Weighted clusters for the Kitaev–Heisenberg–Γ model on the honeycomb lattice, K = −1, J = 0.5, Γ = 1

Spins 1/2 with Pauli matrices σ = (X, Y, Z) sit on the infinite honeycomb lattice. Its 2D cell has two sites (A1, A2), and A2(−1,0) is A2 shifted by (−1,0) cells. Each cell's three bonds are equivalent, with K = −1: x-bond A1–A2; y-bond A1–A2(−1,0); z-bond A1–A2(0,−1).
H = Σ K σᵞᵢσᵞⱼ + J Σ σᵢ·σⱼ + Γ Σ (σᵅᵢσᵝⱼ + σᵝᵢσᵅⱼ) counts each bond once, with J = 0.5 and Γ = 1. Here γ is the bond's own axis, and α and β are the other two. Bound the ground-state energy per site, e.

Bounds are rounded outwards (lower ones down, upper ones up), and a tiny safety margin can shift even round values. Unless stated otherwise, gaps and percentages come from the printed numbers.

Let k be the mean of ⟨σᵞσᵞ⟩ over the bonds, c that of ⟨σ·σ⟩ over the bonds and g that of ⟨σᵅσᵝ + σᵝσᵅ⟩ over the bonds. Then e = −1.5 k + 0.75 c + 1.5 g. A symmetry that permutes the bonds' axes permutes X, Y and Z with them, by a rotation that includes time reversal if the permutation is odd. One bond is diagonal in Bell states, with levels −0.5, 1.5, −2.5, 1.5. Term by term, e ≥ −(3/2) × 2.5 = −3.7500.

Any state bounds e from above. These repeat a unit along the given cell vectors, perhaps with commuting or disjoint gates on top, so that interval arithmetic can evaluate them on the infinite lattice.
optimized unit | repeated by | e ≤
14 unentangled spins | (3,−4) (1,1) | −1.2946
eight spins with 12 commuting gates exp(−iθSᶻSᶻ), one a bond, in local axes | (2,−4) (1,0) | −1.5909
one 14-site cluster | (3,−4) (1,1) | −1.6395
one 16-site cluster joined by three 4-site gates | (2,0) (2,−4) | −1.7204

For Anderson's cluster bound, spread one cell's total couplings, −3 for k, 1.5 for c and 3 for g, over the matching terms in a cluster, to make an operator W. Averaged over its symmetry copies, ⟨W⟩ = 2e in the ground state, so e ≥ λ/2 for its lowest eigenvalue λ. The weights can be tuned, and other terms added with weights that cancel over equivalent places, since neither changes that average. These are five of 18 clusters tried with tuned weights, each the best trade-off of bound and simplicity in its size range, except IV, picked as a weaker contrast:
I, A1 with its three neighbours: A1, A2, A2(−1,0), A2(0,−1)
II, A1 with its three neighbours and three further sites: A1, A2, A2(−1,0), A2(0,−1), A1(−1,0), A1(0,−1), A2(−1,−1)
III, A1 with its three neighbours and four further sites: A1, A2, A2(−1,0), A2(0,−1), A1(1,−1), A1(−1,1), A1(−1,0), A1(0,−1)
IV, a hexagon with two of its six neighbours: A1, A2, A1(1,0), A2(1,−1), A1(1,−1), A2(0,−1), A1(0,1), A2(1,−2)
V, A1 with its three neighbours and six further sites: A1, A2, A2(−1,0), A2(0,−1), A1(1,0), A1(−1,0), A1(0,1), A1(0,−1), A1(1,−1), A1(−1,1)

The table has certified lower bounds on e, with the number of free weights in brackets. The gap is from a row's best bound to the best trial state's energy, relative to that energy's magnitude, 1.7204.
cluster | sites | bonds | equal weights | tuned weights | added pair terms | added four-site terms | gap | seconds
I | 4 | 3 | −2.2501 | none free | −2.1067 (1) | none free | 22% | <0.1
II | 7 | 7 | −2.1804 | −2.0923 (9) | −1.9419 (80) | not run | 13% | 4
III | 8 | 7 | −2.1842 | −2.0431 (9) | −1.8919 (106) | not run | 10% | 6
IV | 8 | 8 | −2.2122 | −2.0616 (6) | −1.9344 (47) | not run | 12% | 2
V | 10 | 9 | −2.1060 | −1.9965 (3) | −1.8626 (45) | not run | 8.3% | 14
On V, tuned weights close 28% of the gap from −2.1060 and added pair terms 35%.

Number the sites of V from 1 to 10. Each row's terms share its weight evenly.
for | terms | equal weight | mean in a ground state of that W | tuned weight
k | 1–2, 1–3, 1–4 | −1 | 0.397 | −1.91
k | 2–5, 2–7, 3–6, 3–10, 4–8, 4–9 | −2 | 0.545 | −1.09
c | 1–2, 1–3, 1–4 | 0.5 | 0.327 | 0.99
c | 2–5, 2–7, 3–6, 3–10, 4–8, 4–9 | 1 | 0.298 | 0.51
g | 1–2, 1–3, 1–4 | 1 | −0.822 | 1.8
g | 2–5, 2–7, 3–6, 3–10, 4–8, 4–9 | 2 | −1.182 | 1.2
Equal weights let g be −1.182 on 2–5 but −0.822 on the equivalent 1–2. Tuning gives these two terms the weights 0.20 and 0.60, and both means become −1.020 in a mixture of the tuned W's lowest states. With these rounded weights, interval Cholesky factorization proves W ≥ −3.9933, so e ≥ −1.9967. The table's −1.9965 comes from a separate certificate, with the weights tuned to seven decimals.

That optimum still tells apart operators that the lattice makes equivalent. Added terms equalize the sets (a), (b) and (c) in turn, each the best of up to four tried, using ten of the 42 further free weights.
set | added terms | mean just before its turn | weight
(a) | X₁Y₇, X₁Z₅, Z₁X₉, Y₁X₁₀, Y₁Z₆, Z₁Y₈ | −0.218 | 0.15
(a) | X₁Y₉, X₁Z₁₀, Z₁X₆, Y₁X₈, Y₁Z₇, Z₁Y₅ | −0.228 | −0.03
(a) | X₂Y₄, X₂Z₃, X₃Z₄, Y₃X₄, Y₂Z₄, Z₂Y₃ | −0.230 | 0.07
(a) | X₅Z₇, X₆Y₁₀, Y₅X₇, X₈Z₉, Y₆Z₁₀, Z₈Y₉ | −0.288 | −0.35
(a) | X₆Y₈, Z₆X₈, Y₅X₉, Z₇X₁₀, Y₇Z₁₀, Z₅Y₉ | 0.248 | 0.16
(b) | X₁Y₂, X₁Z₂, Y₁X₃, Z₁X₄, Y₁Z₃, Z₁Y₄ | −0.099 | −0.28
(b) | X₁Y₃, X₁Z₄, Y₁X₂, Z₁X₂, Y₁Z₄, Z₁Y₃ | −0.049 | 0.28
(b) | X₂Y₅, X₂Z₇, Y₃X₆, Z₄X₈, Y₃Z₁₀, Z₄Y₉ | −0.081 | 0.42
(b) | X₃Y₆, X₄Z₈, Y₂X₅, Z₂X₇, Y₄Z₉, Z₃Y₁₀ | −0.139 | −0.26
(b) | X₃Z₆, X₄Y₈, Y₄X₉, Z₃X₁₀, Y₂Z₅, Z₂Y₇ | −0.210 | −0.49
(b) | X₃Z₁₀, X₄Y₉, Z₃X₆, Y₄X₈, Y₂Z₇, Z₂Y₅ | 0.120 | 0.33
(c) | X₂Y₉, X₂Z₁₀, Z₄X₆, Y₃X₈, Y₃Z₇, Z₄Y₅ | −0.004 | −0.34
(c) | X₃Y₈, X₄Z₆, Y₂X₉, Z₂X₁₀, Y₄Z₅, Z₃Y₇ | 0.090 | 0.34
The six earlier weights are now −1.39, −1.61, 0.86, 0.64, 1.86, 1.14. With this rounding, W ≥ −3.7589, so e ≥ −1.8795, a gain of 0.1172. With unrounded weights, the three steps bring 49.6%, 42.5% and 7.9% of the gain. The table's −1.8626 comes from a separate certificate, with all 45 free weights tuned to seven decimals.

The best lower bound is the table's entry for V with added pair terms, whose certificate isn't printed. So −1.8626 ≤ e ≤ −1.7204, which is 0.4258 to 0.5680 below the unentangled state's −1.2946. Diagonalizing 16 sites with periods (2,0) (2,−4) gives an uncertified −1.7506.
uncertified mean | optimum of cluster V | best trial state | difference × coefficient in e
k | 0.4175 | 0.3304 | 0.1307
c | 0.2864 | 0.1503 | −0.1021
g | −0.9674 | −0.8917 | 0.1136
The last column adds up to 0.1422, which is cluster V's gap.

Retuning cluster III, without added terms, at other values of Γ gives these bounds, beside its uncertified means:
Γ | e ≥ | k | c | g
0.25 | −0.9269 | 0.41 | −0.03 | −0.77
0.5 | −1.2675 | 0.48 | 0.25 | −0.99
0.75 | −1.6500 | 0.50 | 0.35 | −1.04
1.25 | −2.4403 | 0.50 | 0.40 | −1.06
1.5 | −2.8398 | 0.49 | 0.41 | −1.07
2 | −3.6432 | 0.49 | 0.42 | −1.07
Used as a trial state at another Γ, the original ground state has energy e + (1.5 g)(Γ − 1), which can't be below that row's bound. Since e ≤ −1.7204, Γ = 2 gives g ≥ (−3.6432 + 1.7204)/1.5 ≥ −1.282 and Γ = 0.25 gives g ≤ (−0.9269 + 1.7204)/(−1.125) ≤ −0.705.